Searching for the best lower bound from a fixed number of operators: 8 electrons in 6 orbitals of nitrous acid with its N–O3 bond stretched to 1.95 Å

Nitrous acid (HNO₂, SMILES ON=O, with its heavy atoms numbered from the left), with its N–O3 bond stretched from 1.19 to 1.95 Å. Bond lengths in Å: O1–N 1.33. We keep 8 electrons in 6 delocalized RHF/cc-pVDZ orbitals, named by their main parts, and freeze the other 16. Filled in the mean field: 1 = sp(N) + σ(N–O3), 2 = π(O1–N), 3 = sp(N) − σ(N–O3), 4 = p(O3). Empty: 5 = π*(O1–N), 6 = σ*(N–O3).

Let a_p and b_p remove an up and a down electron from orbital p, and E_pq = a_p†a_q + b_p†b_q. Then H = Σ h_pq E_pq + ½ Σ (pq|rs) (E_pq E_rs − δ_qr E_ps) is defined by these rounded integrals, with h_pq = h_qp and (pq|rs) = (qp|rs) = (rs|pq). Any others are set to zero. That can drop small repulsion integrals, apart from their mean field, which we add to h. With that and the rounding, this H is only a model of the active space. Energies are in millihartree.
h11 = −4048, h22 = −3144, h33 = −3642, h44 = −2857, h55 = −3515, h66 = −3026, h13 = 91, h16 = −159, h24 = 2, h25 = 311, h36 = 178, h45 = 49
(11|11) = 728, (11|22) = 355, (11|33) = 627, (11|44) = 293, (11|55) = 628, (11|66) = 377, (22|22) = 658, (22|33) = 372, (22|44) = 208, (22|55) = 458, (22|66) = 237, (33|33) = 635, (33|44) = 306, (33|55) = 576, (33|66) = 387, (44|44) = 762, (44|55) = 259, (44|66) = 662, (55|55) = 657, (55|66) = 328, (66|66) = 721
(12|12) = 15, (13|13) = 120, (15|15) = 109, (16|16) = 39, (24|24) = 12, (25|25) = 106, (35|35) = 29, (36|36) = 85, (45|45) = 11, (46|46) = 35, (56|56) = 9
(11|13) = 11, (11|16) = 85, (11|25) = −120, (11|36) = −107, (11|45) = −21, (22|16) = 27, (22|24) = −54, (22|25) = 111, (22|36) = −56, (22|45) = −35, (33|13) = 21, (33|16) = 52, (33|25) = −95, (33|36) = −105, (33|45) = −15, (44|13) = −62, (44|16) = −51, (44|24) = 52, (44|25) = −16, (44|36) = 121, (44|45) = 63, (55|13) = 20, (55|16) = 70, (55|24) = −12, (55|25) = −86, (55|36) = −108, (55|45) = −29, (66|13) = −71, (66|16) = −37, (66|24) = 42, (66|25) = −36, (66|36) = 105, (66|45) = 46
(12|15) = −39, (13|16) = −23, (13|36) = −18, (14|15) = −9, (15|35) = 10, (15|56) = 20, (16|25) = −19, (16|36) = −43, (16|45) = −12, (23|35) = −12, (24|25) = −22, (24|36) = 14, (24|45) = 9, (25|36) = 26, (34|46) = 11, (35|56) = −9, (36|45) = 22

E₀ is the lowest energy of this finite-basis H for 8 electrons with total spin 0. ⟨H⟩ is linear in the moments γ_pq = ⟨E_pq⟩ and Γ(pq|rs) = ⟨E_pq E_rs⟩ − δ_qr γ_ps, the spin-free one- and two-electron reduced density matrices (RDMs). As H is real, we can take the state to be real, with γ_pq = γ_qp and Γ(pq|rs) = Γ(rs|pq) = Γ(qp|sr). Minimizing ⟨H⟩ over all values of the moments that meet a chosen set of necessary conditions is a semidefinite program, and gives a lower bound (the variational 2-RDM method, or bootstrap).

Our operators are the excitations E_pq, the triplet excitations M_pq = √6 b_p†a_q, the singlet pairs S_pq = b_q a_p + b_p a_q, the triplet pairs T_pq = √6 a_q a_p, the hole pairs S† and T†, and c_p = √2 a_p and c†. The square roots only clear fractions. Averaging a state over all directions of its spin leaves γ and Γ unchanged, so we always do so, for trial states too. Then γ and Γ determine the averages of our operators' products. Normal ordering gives
⟨E_pq†E_rs⟩ = δ_pr γ_qs + Γ(qp|rs)
⟨S_pq†S_rs⟩ = Γ(pr|qs) + Γ(ps|qr)
For holes, add 2δ_pq w_rs + 2δ_rs w_pq − δ_ps w_rq − δ_rq w_ps to each Γ(pq|rs), where w = δ − γ.

The N-representability conditions that we impose are:
- Sum rules, two for the number of electrons and one for the total spin: Σ γ_pp = 8, Σ_r Γ(pq|rr) = 7γ_pq and Σ_r Γ(pr|rq) = −2γ_pq.
- Box bounds: 0 ≤ γ_pp ≤ 2, 0 ≤ Γ(pp|qq) ≤ 4, and any other γ is within ±1 and Γ within ±2.
- ⟨A†A⟩ ≥ 0 for each single operator A above.
- The square O†O has ⟨O†O⟩ ≥ 0 for every real combination O of the operators in a chosen basis, so that their moment matrix ⟨A†B⟩ is positive semidefinite. It has a block for each type of operator, and the constant 1 counts as type E. Complete blocks give the P (S, T), Q (S†, T†) and G (E, M) conditions.

This H is small enough to diagonalize, so we do that first. To make a trial state, we take the main kets of the exact lowest state, and optimize and round their amplitudes. This trial state, which we don't normalize, gives an upper bound. In its kets, pq creates the singlet pair a_p†b_q† + a_q†b_p†, and pp creates a_p†b_p†.
ψ = 50|11 22 33 44⟩ − 49|11 22 36 45⟩ − 46|11 22 33 45⟩ − 17|11 22 35 46⟩ + 16|11 22 36 44⟩ − 6|11 22 44 66⟩ + 6|11 22 55 66⟩ − 5|11 22 33 66⟩ + 5|11 22 45 66⟩ − 4|11 25 33 44⟩ − 4|11 25 36 44⟩ − 4|11 33 44 55⟩ + 4|16 22 33 45⟩ − 4|22 33 44 55⟩ − 3|11 22 33 55⟩ − 2|11 24 55 66⟩ − 2|13 22 44 66⟩ + 2|15 22 33 46⟩ − 2|16 22 33 44⟩ + 2|22 33 45 66⟩ − |15 22 34 66⟩ + |16 25 33 44⟩ − |22 33 44 66⟩
Its energy is U ≈ −16368.661, and its correlation energy, counted from its first ket, is 120. The orbitals hold 1.99, 1.99, 1.45, 1.21, 0.80 and 0.56 electrons. By the gap we mean U minus the lower bound, and by a gain or loss a rise or fall of the lower bound. We also solve with complete blocks beforehand, and use that bound and E₀ to judge our progress and decide when to stop.

We start with these operators in the basis:
Complete blocks: M, S, T†
The bound is then −17367.

We may add 12 operators, and want the smallest gap. We first choose them greedily. At each step we look for single operators or small groups that would rule out the current minimizer, and shortlist them, mainly by cheap estimates that use ψ. We try each candidate by solving again, and keep the one that raises the bound most per operator. Those that we show or work through are picked afterwards: the winner, and a sample that favours large gains and violations. Choices are made before rounding, and ties or very near ties are broken arbitrarily. Gains, losses and computed bounds follow from the rounded gaps, so a very small gain or loss shows as zero. Moments, matrix entries, weights and other diagnostics are each rounded from unrounded values, so they can disagree in the last digits, or show as zero when small. Numbers are computed in floating point unless they are called proved. Proved bounds are rounded outwards, and the windows between them come from the printed numbers. By the minimizer we mean the optimal moments, taken near their analytic centre if they aren't unique.

In tables, O combines the new operators, and perhaps some already in the basis, so that its square has a negative average at the minimizer.

Steps 1 to 4, showing only what we keep:
step | gap | add | O | ⟨O†O⟩ | in ψ | gain
1 | 998 | S22†, S25† | S22† + S25† | −1.9 | 0.01 | 140
2 | 858 | S55† | S22† + 0.8 S55† | −1.2 | 0.44 | 53
3 | 805 | S11† | S11† + 0.8 S55† | −1.1 | 0.45 | 44
4 | 761 | S33† | S11† + 0.9 S33† | −1.1 | 0.05 | 45

The dual solution is a certificate: it writes ⟨H⟩ as the bound plus nonnegative terms, such as weighted squares. A term's slack is its value in ψ, so the slacks add up to the gap and show where the bound, or ψ, falls short. In a tight certificate, an operator's square can therefore have a large weight only if the operator nearly annihilates ψ. A certificate's split into squares isn't unique, so squares that we quote in different places can come from different splits.

Step 5. The gap is 716. We try 13 candidates, and show 9.
Terms with most slack, taking at most one from each block: the square of T46† − 0.43 T34† + 0.19 T14† + 0.12 T35† + … with weight 172 has 304; the square of M34 + 0.38 M56 − 0.26 M64 + 0.15 M35 + … with weight 61 has 73.
The off-diagonal moments that lower the minimizer's energy most, relative to ψ, are Γ(36|44) = −0.31 (0.64 in ψ; coefficient 242 in ⟨H⟩, counting every term with this moment), γ36 = 0.13 (0.54 in ψ; coefficient 356 in ⟨H⟩), Γ(11|25) = 0.21 (−0.08 in ψ; coefficient −240 in ⟨H⟩) and Γ(36|66) = −0.36 (−0.07 in ψ; coefficient 210 in ⟨H⟩).
add | O | ⟨O†O⟩ | in ψ | gain
E33, E44 | E44 − 0.9 E33 | −0.54 | 0.26 | 4
E33, E44, E55 | E44 − 0.7 E33 − 0.5 E55 | −1.0 | 0.39 | 60
E33, E44, E55, E66 | E44 − 0.9 E55 − 0.8 E33 + 0.8 E66 | −3.3 | 0.87 | 82
E44, E55, E63, E66 | E55 − 0.7 E66 − 0.6 E44 − 0.4 E63 | −1.6 | 1.0 | 87
S13† | S13† + 0.6 S33† | −0.28 | 0.008 | 6
S36† | S11† + 0.9 S33† − 0.7 S36† | −0.69 | 0.28 | 12
S44† | S44† + 0.7 S22† + 0.7 S25† | −0.53 | 0.023 | 11
S45† | S22† + 0.9 S55† + 0.7 S11† − 0.6 S45† | −0.50 | 0.095 | 9
S66† | S33† + 0.9 S11† + 0.9 S66† | −1.2 | 1.0 | 18
We keep E44, E55, E63 and E66. The new certificate has E63 in the square of E55 − 0.69 E66 − 0.52 E63 − 0.49 E44, with weight 95, and its cross terms with E63 supply −100 of the coefficient −216 of Γ(36|55) in ⟨H⟩.

Step 6. The gap is 629. We try 24 candidates, and show 10.
Slack in each block or other part of the certificate, leaving out any that rounds to zero: single operators 5, E 103, M 213, S 22, S† 13, T† 273.
(a) The minimizer has Γ(24|54) = −0.24 (0.00 in ψ; coefficient 18 in ⟨H⟩), γ22 = 1.73, γ44 = 1.26, γ55 = 1.02, Γ(22|55) = 1.58, Γ(25|52) = −0.79 and Γ(44|44) = 0.52. For O = S25† + S44†,
⟨O†O⟩ = [2 − γ22 − γ55 + Γ(22|55) + Γ(25|52)] + [4 − 4γ44 + 2Γ(44|44)] + 4Γ(24|54) = 0.04 + 0.00 − 0.96 = −0.92, against 0.026 in ψ.
Adding S44† gains 27.
(b) The minimizer has γ66 = 1.06 (0.56 in ψ) and Γ(36|44) = −0.14 (0.64 in ψ; coefficient 242 in ⟨H⟩). For A = E44, B = E66, C = E63 and D = 1,
⟨A†A⟩ = γ44 + Γ(44|44) = 1.77
⟨A†B⟩ = Γ(44|66) = 0.74, ⟨B†B⟩ = γ66 + Γ(66|66) = 1.51
⟨A†C⟩ = Γ(36|44) = −0.14, ⟨B†C⟩ = γ36 + Γ(36|66) = −0.19, ⟨C†C⟩ = γ33 + Γ(36|63) = 1.02
⟨A†D⟩ = γ44 = 1.26, ⟨B†D⟩ = γ66 = 1.06, ⟨C†D⟩ = γ36 = 0.15, ⟨D†D⟩ = 1
So O = A + 0.9B + 0.5C − 2D has ⟨O†O⟩ = −0.89, against 0.78 in ψ.
Adding the constant gains 141.
(c) The minimizer has γ66 = 1.06 (0.56 in ψ), Γ(36|36) = −0.33 (−0.10 in ψ; coefficient 85 in ⟨H⟩), Γ(33|33) = 0.75 (0.92 in ψ), γ33 = 1.33 and Γ(66|66) = 0.45. For O = S33† + 0.7 S66†,
⟨O†O⟩ = [4 − 4γ33 + 2Γ(33|33)] + 0.49[4 − 4γ66 + 2Γ(66|66)] + 2.8Γ(36|36) = 0.18 + 0.32 − 0.92 = −0.42, against 0.63 in ψ.
Adding S66† gains 33.
Gains from other candidates: E25 → 13; E33 → 90; E36 → 40; E54 → 12; E61 → 8; S36† → 12; S45† → 20.
We keep the constant.

Step 7. The gap is 488. We try 25 candidates.
Off the diagonal, the energy is lowered most by Γ(36|44) = −0.06 (0.64 in ψ; coefficient 242 in ⟨H⟩), γ36 = 0.24 (0.54 in ψ; coefficient 356 in ⟨H⟩) and Γ(22|45) = −0.09 (−0.92 in ψ; coefficient −70 in ⟨H⟩).
As a check, we then solve for each operator not yet in block E, with these gains: E11 → 1; E12 → 0; E13 → 7; E14 → 0; E15 → 0; E16 → 41; E21 → 0; E22 → 13; E23 → 0; E24 → 7; E25 → 40; E26 → 0; E31 → 7; E32 → 0; E33 → 6; E34 → 0; E35 → 0; E36 → 104; E41 → 0; E42 → 13; E43 → 0; E45 → 67; E46 → 0; E51 → 0; E52 → 17; E53 → 0; E54 → 30; E56 → 0; E61 → 25; E62 → 0; E64 → 0; E65 → 0.
The best of these is also the best of our candidates. We keep E36, which moves an electron from σ*(N–O3) to sp(N) − σ(N–O3). The new certificate has E36 in the square of E44 + 0.9 E66 + 0.43 E36 − 2.08 + …, with weight 227, and its cross terms with E36 supply 198 of the coefficient 242 of Γ(36|44) in ⟨H⟩.

Step 8. The gap is 384. We try 20 candidates, and show 8.
The minimizer has γ66 = 1.00 (0.56 in ψ), Γ(16|16) = −0.42 (−0.03 in ψ; coefficient 39 in ⟨H⟩), Γ(11|11) = 1.50 (1.99 in ψ), γ11 = 1.63, γ33 = 1.34, Γ(13|13) = −0.20, Γ(33|33) = 0.87, Γ(36|36) = −0.32 and Γ(66|66) = 0.48. For O = S11† + S33† + 0.9 S66†,
⟨O†O⟩ = [4 − 4γ11 + 2Γ(11|11)] + [4 − 4γ33 + 2Γ(33|33)] + 0.81[4 − 4γ66 + 2Γ(66|66)] + 4Γ(13|13) + 3.6Γ(16|16) + 3.6Γ(36|36) = 0.48 + 0.38 + 0.78 − 0.80 − 1.51 − 1.15 = −1.82, against 1.0 in ψ.
Adding S66† gains 32.
Other candidates:
add | O | ⟨O†O⟩ | in ψ | gain
E16 | E16 + 0.8 E55 − 0.8 E66 − 0.4 E36 − 0.4 E63 | −0.68 | 0.32 | 90
E31 | E66 − 0.8 E31 + 0.8 E44 − 0.6 E55 − 1.2 | −0.22 | 0.74 | 26
E33 | E33 − E44 − 0.6 E66 − 0.5 E36 + 0.5 E55 − 0.3 E63 | −0.27 | 0.44 | 7
E45 | E66 + 0.8 E45 − 0.8 E55 + 0.5 E36 + 0.5 E63 | −0.70 | 0.69 | 72
E52 | E44 + 0.8 E52 + 0.8 E66 + 0.7 E36 + 0.4 E63 − 1.9 | −0.45 | 1.0 | 32
E61 | E66 + 0.9 E44 − 0.9 E61 − 0.8 E55 + 0.6 E36 − 1.2 | −0.59 | 1.4 | 57
S44† | S44† + 0.8 S22† + 0.5 S55† | −1.3 | 0.14 | 28
We keep E16, which moves an electron from σ*(N–O3) to sp(N) + σ(N–O3). Since E16 puts an electron into the nearly full sp(N) + σ(N–O3), it nearly annihilates ψ, and its square averages to only 0.0084 there. The new certificate has E16 in the square of E44 + 0.98 E66 − 0.42 E16 − 0.12 E55 − 2.24 + …, with weight 228, and its cross terms with E16 supply 24 of the coefficient 140 of Γ(16|55) in ⟨H⟩.

With 12 operators added, the bound is −16662.3 and the gap is 293.6.

Later choices can make earlier ones redundant, so we next try swaps. We take out each of the added operators in turn, try up to 20 likely others in its place, and list the best of them. For up to seven rounds we make the best swap, unless it gains very little. After the first round, a table may show only the best swap and a random sample of the others.

Swap 1. The gap is 293.6.
Terms with most slack: the square of T26† + 0.84 T46† − 0.65 T35† + 0.6 T56† + … with weight 20 has 61; the square of E44 + 0.98 E66 + 0.5 E36 − 2.24 + … with weight 228 has 50.
Off the diagonal, the energy is lowered most by γ36 = 0.21 (0.54 in ψ; coefficient 356 in ⟨H⟩), γ25 = −0.20 (−0.04 in ψ; coefficient 622 in ⟨H⟩), Γ(36|44) = 0.29 (0.64 in ψ; coefficient 242 in ⟨H⟩) and Γ(22|45) = −0.07 (−0.92 in ψ; coefficient −70 in ⟨H⟩).
take out | gap without it | put in | gap then
1 | 575 | E33 | 406
E16 | 384 | E45 | 312
E36 | 447 | E45 | 375
E44 | 633 | E33 | 551
E55 | 301 | E45 | 232.9
E63 | 387 | E45 | 308
E66 | 695 | E33 | 576
S11† | 360 | E45 | 291.5
S22† | 401 | E45 | 326
S25† | 374 | E45 | 294.5
S33† | 332 | E45 | 255.1
S55† | 330 | E45 | 252.5
Without E55, the minimizer has γ66 = 0.96 (0.56 in ψ) and γ45 = −0.11 (−0.46 in ψ; coefficient 98 in ⟨H⟩). For A = E44, B = E66, C = E45 and D = 1,
⟨A†A⟩ = γ44 + Γ(44|44) = 1.82
⟨A†B⟩ = Γ(44|66) = 0.95, ⟨B†B⟩ = γ66 + Γ(66|66) = 1.47
⟨A†C⟩ = γ45 + Γ(44|45) = −0.52, ⟨B†C⟩ = Γ(45|66) = −0.48, ⟨C†C⟩ = γ55 + Γ(45|54) = 1.17
⟨A†D⟩ = γ44 = 1.268, ⟨B†D⟩ = γ66 = 0.962, ⟨C†D⟩ = γ45 = −0.113, ⟨D†D⟩ = 1
So O = A + 0.6B + 0.5C − 1.7D has ⟨O†O⟩ = −0.22, against 0.30 in ψ.
We swap E55 for E45.

Swap 2. The gap is 232.9.
Slack by part: single operators 2, E 39, M 107, S 10, S† 18, T† 57.
take out | gap without it | put in | gap then
E16 | 332 | E61 | 266.3
E63 | 339 | E52 | 271.6
S11† | 311 | E24 | 241.3
S22† | 359 | E24 | 300
S33† | 269.2 | E52 | 205.1
Without S33†, the minimizer has Γ(16|25) = 0.35 (0.01 in ψ; coefficient −38 in ⟨H⟩) and Γ(36|63) = −0.12 (0.41 in ψ; coefficient 85 in ⟨H⟩). For A = E16, B = E52, C = E36 and D = E63,
⟨A†A⟩ = γ66 + Γ(16|61) = 0.345
⟨A†B⟩ = Γ(16|25) = 0.353, ⟨B†B⟩ = γ22 + Γ(25|52) = 1.07
⟨A†C⟩ = Γ(16|63) = 0.098, ⟨B†C⟩ = Γ(25|36) = −0.386, ⟨C†C⟩ = γ66 + Γ(36|63) = 0.82
⟨A†D⟩ = Γ(16|36) = 0.238, ⟨B†D⟩ = Γ(25|63) = −0.279, ⟨C†D⟩ = Γ(36|36) = −0.288, ⟨D†D⟩ = γ33 + Γ(36|63) = 1.29
So O = A − 0.6B − 0.5C − 0.4D has ⟨O†O⟩ = −0.051, against 0.94 in ψ.
We swap S33† for E52.

Swap 3. The gap is 205.1.
take out | gap without it | put in | gap then
1 | 761 | E11 | 515
E45 | 287.8 | E54 | 236.7
E63 | 303 | S24† | 253.5
S11† | 244.8 | S24† | 194.8
S22† | 355 | E13 | 310
Without S11†, the minimizer has Γ(22|24) = 0.24 (−0.07 in ψ; coefficient −108 in ⟨H⟩), Γ(22|22) = 1.30 (1.98 in ψ), Γ(22|44) = 1.64 (2.40 in ψ), γ22 = 1.57, γ24 = −0.04, γ44 = 1.25 and Γ(24|42) = −0.82. For O = S24† − 0.8 S22†,
⟨O†O⟩ = [2 − γ22 − γ44 + Γ(22|44) + Γ(24|42)] + 0.64[4 − 4γ22 + 2Γ(22|22)] − 1.6[2Γ(22|24) − 2γ24] = 0.00 + 0.20 − 0.90 = −0.70, against 0.004 in ψ.
We swap S11† for S24†.

Swap 4. The gap is 194.8.
Terms with most slack: the square of E44 + 0.86 E66 + 0.45 E36 − 2.14 + … with weight 307 has 40; the square of S55 + 0.54 S11 + 0.5 S33 − 0.38 S36 + … with weight 15 has 24; the square of M13 − 0.5 M31 − 0.33 M16 − 0.31 M33 + … with weight 30 has 23.
take out | gap without it | put in | gap then
1 | 788 | E11 | 533
E16 | 304 | E61 | 226.6
E36 | 402 | E22 | 365
E44 | 750 | E55 | 663
E45 | 272.4 | E54 | 220.0
E52 | 254.4 | E25 | 203.7
E63 | 284.7 | E13 | 252.4
E66 | 718 | E33 | 669
S22† | 385 | E22 | 338
S24† | 244.8 | E22 | 196.5
S25† | 292.3 | E13 | 255.5
S55† | 220.9 | E24 | 196.0
These swaps would gain very little, if anything, so we stop.

A greedy search favours the blocks that it has already opened. So for each block that lacks more than 6 operators at the start, we also try filling it first, and using the others only once it stops gaining. In both stages we undo any last steps that gain little per operator. These are the operators picked, with the gap after each:
Block E first: E11, E22, E25 and E52 → 906; E33, E44 and E55 → 778; E36 and E66 → 480; E16, E45 and E63 → 219.6.
Block S† first: S22† and S25† → 858; S55† → 805; S11† → 761; S33† → 716; S66† → 698; E44, E55, E63 and E66 → 596; the constant → 464; E36 → 352.
Block T first: we find no operator or small group in it that is worth adding.
We also try a beam search, with a tighter shortlist. It extends each basis by only its most promising candidates, and keeps the best four such bases of each size, counting those with equal gaps as one. It picks these, with the gap after each: S22† and S25† → 858; S11† and S55† → 761; S33† → 716; E33, E44 and E55 → 656; E36 → 608; E11, E45 and E66 → 365.

We can also work downwards, by completing blocks and then repeatedly dropping the new operators that the certificate needs least, until few enough are left:
blocks completed | new operators | gap with them all | left after pruning | gap
E | 37 | 64.8 | 1, E13, E16, E22, E25, E36, E42, E44, E45, E52, E63, E66 | 178.0
all | 85 | 15.75 | 1, E16, E36, E44, E45, E63, E66, S11†, S22†, S25†, S33†, S55† | 232.9
We also try completing block S† or block T, but even that doesn't beat the greedy choice, so we don't prune them.

The best choice that we kept is the constant, E13, E16, E22, E25, E36, E42, E44, E45, E52, E63 and E66, with a gap of 178.0 against the greedy 293.6. It has 6 operators in common with the greedy choice.

Completing every block, which gives all of P, Q and G, would leave a gap of 15.75. Adding the T1 and T2 conditions as well, ⟨O†O + OO†⟩ ≥ 0 for every cubic O, would leave 6.37.

The sum-of-squares certificate for the conditions that we chose, rounded to rational numbers and verified in exact arithmetic, proves E₀ ≥ −16546.7. These are some of its main squares:
weight | operator | slack
287 | E44 + 0.95 E66 + 0.5 E36 − 2.68 + … | 21
38 | M14 + 0.26 M34 − 0.19 M35 + 0.18 M64 + … | 4
19 | M44 + 0.71 M55 + 0.71 M33 + 0.61 M66 + … | 5
11 | S55 + 0.57 S33 + 0.57 S11 + 0.53 S66 + … | 18
7.7 | M35 + 0.93 M65 + 0.45 M23 − 0.3 M64 + … | 7
3.0 | M22 + 0.95 M36 + 0.79 M54 − 0.74 M25 + … | 3
Since M14 puts an electron into the nearly full sp(N) + σ(N–O3), it nearly annihilates ψ, and its square averages to only 0.014 there.
The sum M44 + M55 is √6 times the spin-lowering operator of p(O3) and π*(O1–N) together, whose spins largely cancel: its square averages to 0.49 in ψ, against 2.3 for M44 alone.

With the trial state, we have proved −16546.7 ≤ E₀ ≤ −16368.6, a window of 178.1, or 1.5 times ψ's correlation energy. Our earlier diagonalization gave E₀ ≈ −16370.9, so the lower bound is off by 175.8 and the upper by 2.3.